Barta bounds for the even (1,1) level of charges 5 and 3 in a plane at R = 0.6

An electron in ℝ² has H = −½Δ − 5/r_A − 3/r_B in atomic units, with A and B fixed 0.6 apart. With ξ = (r_A+r_B)/0.6 and η = (r_B−r_A)/0.6, the even (1,1) state is f(ξ)g(η), where f has one node and g has one node. We enclose its energy E without any integral.

Bounds are rounded outwards (lower ones down, upper ones up). Gaps come from the printed bounds.

For E = −(50/9)p², 2r_Ar_B(H−E) acts on fg as the sum of
X = −(ξ²−1)∂² − ξ∂ + p²(ξ²−1) − 4.8ξ and Y = −(1−η²)∂² + η∂ + p²(1−η²) − 1.2η.
X's second eigenvalue α and Y's second β grow with p and cancel at this level, so α + β ≥ 0 at some p proves E ≥ −(50/9)p². Barta's inequality, applied between the nodes, keeps them within the ranges of Xf/f and Yg/g for trial functions with the right numbers of nodes. These ratios have poles unless Xf and Yg vanish at the nodes.

From below, take p = 1.047, t = (ξ−1)/(ξ+1) in [0,1), and f = (ξ+1)^(1.793) e^(−1.047ξ)h(t). Then Xf/f has the term (2.094×2.293 − 4.8)ξ ≥ 0.001542, and the rest is −4.6510 − 2.3183t − [t(1−t)²h″ + (0.5 − 2.602t − 2.086t²)h′]/h. Put h = (t−0.1718)exp(∫v dt) with v ≈ 0.0365, which makes Xf vanish at 0.1718. That makes the rest
−1.7589 − 0.0055t + 0.0058t² − 0.0013t³,
whose turning and end values are −1.7589 at t = 0, −1.7604 at 0.60 and −1.7600 at 1. Adding the ξ term's 0.001542, α ≥ −1.759.
Put g = (η−0.62)exp(∫v dη) with v = ℓ + (η−0.62)(0.28), where ℓ ≈ 0.5036 has the least degree that makes Yg vanish at 0.62. Then Yg/g = 1.0962 − 1.2η − 1.0962η² − (1−η²)(0.3889 + 0.1848η + 0.0784η²) + η(0.3300 + 0.28η) − (−1.0644 − 1.0071η − 0.56η²), the last bracket coming from differentiating the factor (η−0.62). That is
1.7718 − 0.0477η + 0.0543η² + 0.1848η³ + 0.0784η⁴,
whose turning and end values are 1.7673 at η = −1, 1.7910 at −0.51, 1.7660 at 0.20 and 2.0416 at 1. So β ≥ 1.765, α + β ≥ 0.006, and E ≥ −(50/9)(1.047)² ≥ −6.091. Here and below, coefficients are shown rounded, but each step and value uses the exact ones.

From above, take p = 1.041, and f = (ξ+1)^(1.805) e^(−1.041ξ)h(t). Then Xf/f has the term (2.082×2.305 − 4.8)ξ ≤ −0.00099, and the rest is −4.6605 − 2.3555t − [t(1−t)²h″ + (0.5 − 2.554t − 2.11t²)h′]/h. Put h = (t−0.1743)exp(∫v dt) with v ≈ 0.0390, which makes Xf vanish at 0.1743. That makes the rest
−1.8114 − 0.0051t + 0.0073t² − 0.0015t³,
whose turning and end values are −1.8114 at t = 0, −1.8124 at 0.40 and −1.8107 at 1. Adding the ξ term's −0.00099, α ≤ −1.811.
Put g = (η−0.59)exp(∫v dη) with v = ℓ + (η−0.59)(0.266), where ℓ ≈ 0.4525 has the least degree that makes Yg vanish at 0.59. Then Yg/g = 1.0837 − 1.2η − 1.0837η² − (1−η²)(0.3534 + 0.1573η + 0.0708η²) + η(0.2956 + 0.266η) − (−1.0020 − 0.9050η − 0.532η²)
= 1.7323 − 0.1566η − 0.0031η² + 0.1573η³ + 0.0708η⁴,
whose turning and end values are 1.7993 at η = −1, 1.8042 at −0.78, 1.6773 at 0.51 and 1.8006 at 1. So β ≤ 1.805, α + β ≤ −0.006, and E ≤ −(50/9)(1.041)² ≤ −6.020.

At p = 1.047, α's floor −1.759 becomes −2.43 with the node 0.1718 at 0.1618 and −1.99 with the node 0.1718 at 0.1818. At p = 1.047, β's floor 1.765 becomes 1.57 with the node 0.62 at 0.57, 1.65 with the node 0.62 at 0.67 and 1.31 without the coefficient 0.28. Without (ξ+1)^(1.793), Xf/f would fall like −3.753ξ and give no bound.

Tuning p, the nodes and the polynomials in the two exponents, of the listed degrees in t and η, gives these bounds on E. It starts from a fit to the finite-difference results below. The slack is how far the floors lie under α and β at the true p.
degrees | lower | upper | gap/(−E) | slack under α, β | time
1, 1 | −6.49 | −5.56 | 15% | 0.0003, 0.3 | 0.2 s
1, 2 | −6.079 | −6.031 | 0.79% | 0.0003, 0.03 | 0.1 s
2, 3 | −6.0521 | −6.0421 | 0.17% | 3×10⁻⁵, 0.005 | 0.1 s
2, 4 | −6.0466 | −6.0450 | 0.026% | 3×10⁻⁵, 0.0005 | 0.1 s
3, 5 | −6.04594 | −6.04580 | 0.0023% | <10⁻⁶, 6×10⁻⁵ | 0.2 s
4, 7 | −6.04586651 | −6.04586556 | 1.6×10⁻⁵% | <10⁻⁶, <10⁻⁶ | 0.2 s

Finite differences, uncertified, give E ≈ −6.04587 and α = −β ≈ −1.793, with f vanishing at t ≈ 0.173 and g vanishing at η ≈ 0.593.